Binary alloy on the simple cubic lattice, with V₁, V₂ and W

The infinite simple cubic lattice consists of the integer points (x, y, z), with metric R² = x² + y² + z². Each site has an occupation n = 0 or 1, and H = Σ V nᵢnⱼ + Σ W nᵢnⱼnₖ, counting each pair once, with couplings labelled by symmetry class. A solute atom has n = 1, and a host atom n = 0. W acts on every image of the right triangle (0,0,0), (1,1,0), (0,0,1) (24 per site).

class | R² | example | pairs per site
1 | 1 | (0,0,0) to (1,0,0) | 3
2 | 2 | (0,0,0) to (1,1,0) | 6

Bound the least energy per site E₀ at each concentration θ from 0 to 1, for (V₁, V₂, W) = (10, 5, −1), (10, −5, 3), (4, 4, 1) and (8, 4, 1).

With spatial averages θ = ⟨n⟩, P = ⟨nᵢnⱼ⟩ and T = ⟨nᵢnⱼnₖ⟩, the energy per site is E = 3V₁P₁ + 6V₂P₂ + 24WT. An inequality that holds in every state of a small cluster can be averaged over all the cluster's symmetry images. That makes it a linear constraint on these moments in any configuration, periodic or not. Below, a, b, c, … are the values on a cluster's sites, in order, and brackets give the classes of their pairs. Coexisting domains of two structures attain the chord between their points (θ, E). Kanamori's method proves a chord to be E₀ by writing E minus the chord as a sum of nonnegative terms.

For (10, 5, −1), E = 30P₁ + 30P₂ − 24T. A search of periodic cells suggests these structures, with moments (θ, P₁, P₂, T):
I: the pure host; (0, 0, 0, 0); E = 0
II: solute atoms only at (0,0,0), with periods (1,1,1), (1,−1,1), (−1,1,1) (4-site cell, space group Im-3m); (1/4, 0, 0, 0); E = 0
III: solute atoms only where y + z ≡ 0 mod 2 (2-site cell, space group P4/mmm); (1/2, 1/6, 1/6, 1/6); E = 6
IV: host atoms only at (0,0,0), with periods (1,1,1), (1,−1,1), (−1,1,1) (4-site cell, space group Im-3m); (3/4, 1/2, 1/2, 1/2); E = 18
V: the pure solute; (1, 1, 1, 1); E = 36

On the right triangle a (0,0,0), b (1,1,0), c (0,0,1) [ab in class 2; abc in T], L₁ = ⟨ab(1−c)⟩ = P₂ − T ≥ 0.
Chord I–II is exact, as E = 24L₁ + 30P₁ + 6P₂ ≥ 0.
On the right triangle a (0,0,0), b (1,1,0), c (0,0,1) [ac in class 1; abc in T], L₂ = ⟨ac(1−b)⟩ = P₁ − T ≥ 0.
On the square a (0,0,0), b (1,0,0), c (0,1,0), d (1,1,0) [ab, ac, bd, cd in class 1; ad, bc in 2], the integer N = a+b+c+d has ⟨N⟩ = 4θ and ⟨N²⟩ = 4θ + 8P₁ + 4P₂, so (N−1)(N−2) ≥ 0 gives L₃ = 1 − 4θ + 4P₁ + 2P₂ ≥ 0.
Chord II–III is exact, as E − (24θ − 6) = 18L₁ + 6L₂ + 6L₃ ≥ 0.
On the sites of L₃, N = a+b+c+d has ⟨N⟩ = 4θ and ⟨N²⟩ = 4θ + 8P₁ + 4P₂, so (N−2)(N−3) ≥ 0 gives L₄ = 3 − 8θ + 4P₁ + 2P₂ ≥ 0.
Chord III–IV is exact, as E − (48θ − 18) = 18L₁ + 6L₂ + 6L₄ ≥ 0.
On (0,0,0), (1,1,0) [in class 2], L₅ = ⟨(1−a)(1−b)⟩ = 1 − 2θ + P₂ ≥ 0.
On (0,0,0), (1,0,0) [in class 1], L₆ = ⟨(1−a)(1−b)⟩ = 1 − 2θ + P₁ ≥ 0.
Chord IV–V is exact, as E − (72θ − 36) = 24L₂ + 30L₅ + 6L₆ ≥ 0.

The formation energies E − 36θ are −9 (II), −12 (III) and −9 (IV). A linear program at fixed θ also bounds E₀, starting from the range that the one-site moment leaves each term alone (Fréchet's inequalities). The table gives its bound at the θ of II, III and IV as larger clusters are admitted, and the worst gap there, relative to the 6 by which III beats a random arrangement with the same θ, which has E = 12.

θ | 1/4 | 1/2 | 3/4 | gap
each term alone (Fréchet) | −6 | −12 | 12 | 300%
plus L on ≤ 3 sites | 0 | 0 | 18 | 100%
plus L on ≤ 4 sites | 0 | 6 | 18 | 0

For (10, −5, 3), E = 30P₁ − 30P₂ + 72T. The candidates are:
I: θ = 0, E = 0
VI: solute atoms only where x + y + z ≡ 0 mod 2 (2-site cell, rock-salt order); (1/2, 0, 1/2, 0); E = −15
VII: host atoms only at (0,0,0), (1,1,0), (1,0,1), with periods (2,0,0), (0,2,0), (0,0,2) (8-site cell, space group Pm-3m); (5/8, 1/4, 1/2, 1/8); E = 3/2
VIII: host atoms only where 2x + 2y + z ≡ 0 mod 4 (4-site cell, space group I4/mmm); (3/4, 1/2, 7/12, 1/3); E = 43/2
IX: host atoms only at (0,0,0), with periods (2,0,0), (0,2,0), (0,0,2) (8-site cell, space group Pm-3m); (7/8, 3/4, 3/4, 5/8); E = 45
V: θ = 1, E = 72

On (0,0,0), (1,1,0), (0,0,1) [ac in 1; ab in 2; abc in T], L₇ = ⟨a(1−b)(1−c)⟩ = θ − P₁ − P₂ + T ≥ 0.
Chord I–VI is exact, as E + 30θ = 30L₇ + 60P₁ + 42T ≥ 0.
Chord VI–VII is exact, as E − (132θ − 81) = 21L₄ + 18L₆ + 72L₇ ≥ 0.
On the cube a (0,0,0), b (1,0,0), c (0,1,0), d (1,1,0), e (0,0,1), f (1,0,1), g (0,1,1), k (1,1,1), add these lines, whose means follow the arrows:
  −17(a + b + c + d + e + f + g + k) → −136θ
  3(ab + ac + ae + bd + bf + cd + cg + dk + ef + eg + fk + gk) → 36P₁
  3(ad + af + ag + bc + be + bk + ce + ck + df + dg + ek + fg) → 36P₂
  abg + abk + acf + ack + ade + adk + aek + afk + agk + bcf + bcg + bde + bdg + beg + bfg + bgk + cde + cdf + cef + cfg + cfk + def + deg + dek → 24T
Over 2⁸ states the least sum is −55, so L₈ = 55 − 136θ + 36P₁ + 36P₂ + 24T ≥ 0.
Chord VII–VIII is exact, as E − (160θ − 197/2) = 60L₆ + (276/5)L₇ + (7/10)L₈ ≥ 0.
On the sites of L₈, add:
  −7(e + g) − 9(f + k) − 10(a + b + c + d) → −72θ
  2(ab + ac + bd + bf + cd + dk + fk) + ae + cg → 16P₁
  2(ad + af + bc + ck) + ag + be + bk + ce + df + dg + ek + fg → 16P₂
  aek + agk + beg + bgk + cef + cfg + def + deg → 8T
Over 2⁸ states the least sum is −34, so L₉ = 17 − 36θ + 8P₁ + 8P₂ + 4T ≥ 0.
Chord VIII–IX is exact, as E − (188θ − 239/2) = 60L₆ + 58L₇ + (7/2)L₉ ≥ 0.
Chord IX–V is exact, as E − (216θ − 144) = 42L₅ + 102L₆ + 72L₇ ≥ 0.
The formation energies E − 72θ are −51 (VI), −87/2 (VII), −65/2 (VIII) and −18 (IX).

For (4, 4, 1), E = 12P₁ + 24P₂ + 24T. The candidates are:
I: θ = 0, E = 0
II: θ = 1/4, E = 0
X: solute atoms only where z ≡ 0 mod 2 (2-site cell, space group P4/mmm); (1/2, 1/3, 1/6, 0); E = 8
XI: host atoms only at (0,0,0), (1,0,0), (0,0,1), with periods (2,0,0), (0,2,0), (0,0,2) (8-site cell, space group P4/mmm); (5/8, 5/12, 1/3, 1/8); E = 16
XII: host atoms only at (0,0,0), with periods (1,0,0), (0,2,0), (0,0,2) (4-site cell, space group P4/mmm); (3/4, 7/12, 1/2, 1/3); E = 27
IX: θ = 7/8, E = 42
V: θ = 1, E = 60

Chord I–II is exact, as E = 12P₁ + 24P₂ + 24T ≥ 0.
On the regular tetrahedron a (0,0,0), b (1,1,0), c (1,0,1), d (0,1,1) [all pairs in class 2], N = a+b+c+d has ⟨N⟩ = 4θ and ⟨N²⟩ = 4θ + 12P₂, so (N−1)(N−2) ≥ 0 gives L₁₀ = 1 − 4θ + 6P₂ ≥ 0.
On the sites of L₈, add:
  −3(a + b + c + d + e + f + g + k) → −24θ
  ab + ac + ae + bd + bf + cd + cg + dk + ef + eg + fk + gk → 12P₁
  ad + af + ag + bc + be + bk + ce + ck + df + dg + ek + fg → 12P₂
  abg + abk + acf + ack + ade + adk + aek + afk + agk + bcf + bcg + bde + bdg + beg + bfg + bgk + cde + cdf + cef + cfg + cfk + def + deg + dek → 24T
Over 2⁸ states the least sum is −6, so L₁₁ = 1 − 4θ + 2P₁ + 2P₂ + 4T ≥ 0.
Chord II–X is exact, as E − (32θ − 8) = 2L₁₀ + 6L₁₁ ≥ 0.
On the sites of L₁₀, N = a+b+c+d has ⟨N⟩ = 4θ and ⟨N²⟩ = 4θ + 12P₂, so (N−2)(N−3) ≥ 0 gives L₁₂ = 3 − 8θ + 6P₂ ≥ 0.
On the octahedron a (0,0,0), b (0,1,0), c (1,1,0), d (0,0,1), e (1,0,1), f (1,1,1), add:
  −4(a + b + c + d + e + f) → −24θ
  ab + ad + bc + cf + de + ef → 6P₁
  ac + ae + bd + bf + ce + df → 6P₂
  abe + abf + acd + acf + adf + aef + bcd + bce + bde + bef + cde + cdf → 12T
Over 2⁶ states the least sum is −9, so L₁₃ = 3 − 8θ + 2P₁ + 2P₂ + 4T ≥ 0.
Chord X–XI is exact, as E − (64θ − 24) = 2L₁₂ + 6L₁₃ ≥ 0.
Chord XI–XII is exact, as E − (88θ − 39) = (48/5)L₇ + (3/5)L₈ + 2L₁₂ ≥ 0.
Chord XII–IX is exact, as E − (120θ − 63) = 12L₅ + 12L₇ + 3L₉ ≥ 0.
Chord IX–V is exact, as E − (144θ − 84) = 48L₅ + 36L₆ + 24L₇ ≥ 0.
The formation energies E − 60θ are −15 (II), −22 (X), −43/2 (XI), −18 (XII) and −21/2 (IX).

For (8, 4, 1), E = 24P₁ + 24P₂ + 24T. The candidates are:
I: θ = 0, E = 0
II: θ = 1/4, E = 0
XIII: solute atoms only at (0,0,0), (1,1,0), (0,0,1), with periods (2,0,0), (0,2,0), (0,0,2) (8-site cell, space group P4/mmm); (3/8, 1/12, 1/12, 1/24); E = 5
VI: θ = 1/2, E = 12
VII: θ = 5/8, E = 21
VIII: θ = 3/4, E = 34
IX: θ = 7/8, E = 51
V: θ = 1, E = 72

Chord I–II is exact, as E = 24P₁ + 24P₂ + 24T ≥ 0.
Chord II–XIII is exact, as E − (40θ − 10) = 3L₃ + L₁₀ + 6L₁₁ ≥ 0.
On the sites of L₈, add:
  −7(a + b + c + d + e + f + g + k) → −56θ
  2(ab + ac + ae + bd + bf + cd + cg + dk + ef + eg + fk + gk) → 24P₁
  2(ad + af + ag + bc + be + bk + ce + ck + df + dg + ek + fg) → 24P₂
  abg + abk + acf + ack + ade + adk + aek + afk + agk + bcf + bcg + bde + bdg + beg + bfg + bgk + cde + cdf + cef + cfg + cfk + def + deg + dek → 24T
Over 2⁸ states the least sum is −16, so L₁₄ = 2 − 7θ + 3P₁ + 3P₂ + 3T ≥ 0.
Chord XIII–VI is exact, as E − (56θ − 16) = 8L₁₄ ≥ 0.
On the sites of L₈, add:
  −9(a + b + c + d + e + f + g + k) → −72θ
  2(ab + ac + ae + bd + bf + cd + cg + dk + ef + eg + fk + gk) → 24P₁
  2(ad + af + ag + bc + be + bk + ce + ck + df + dg + ek + fg) → 24P₂
  abg + abk + acf + ack + ade + adk + aek + afk + agk + bcf + bcg + bde + bdg + beg + bfg + bgk + cde + cdf + cef + cfg + cfk + def + deg + dek → 24T
Over 2⁸ states the least sum is −24, so L₁₅ = 1 − 3θ + P₁ + P₂ + T ≥ 0.
Chord VI–VII is exact, as E − (72θ − 24) = 24L₁₅ ≥ 0.
Chord VII–VIII is exact, as E − (104θ − 44) = (24/5)L₇ + (4/5)L₈ ≥ 0.
Chord VIII–IX is exact, as E − (136θ − 68) = 8L₇ + 4L₉ ≥ 0.
Chord IX–V is exact, as E − (168θ − 96) = 48L₅ + 48L₆ + 24L₇ ≥ 0.
The formation energies E − 72θ are −18 (II), −22 (XIII), −24 (VI), −24 (VII), −20 (VIII) and −12 (IX).

The searches whose results were kept took 2 s.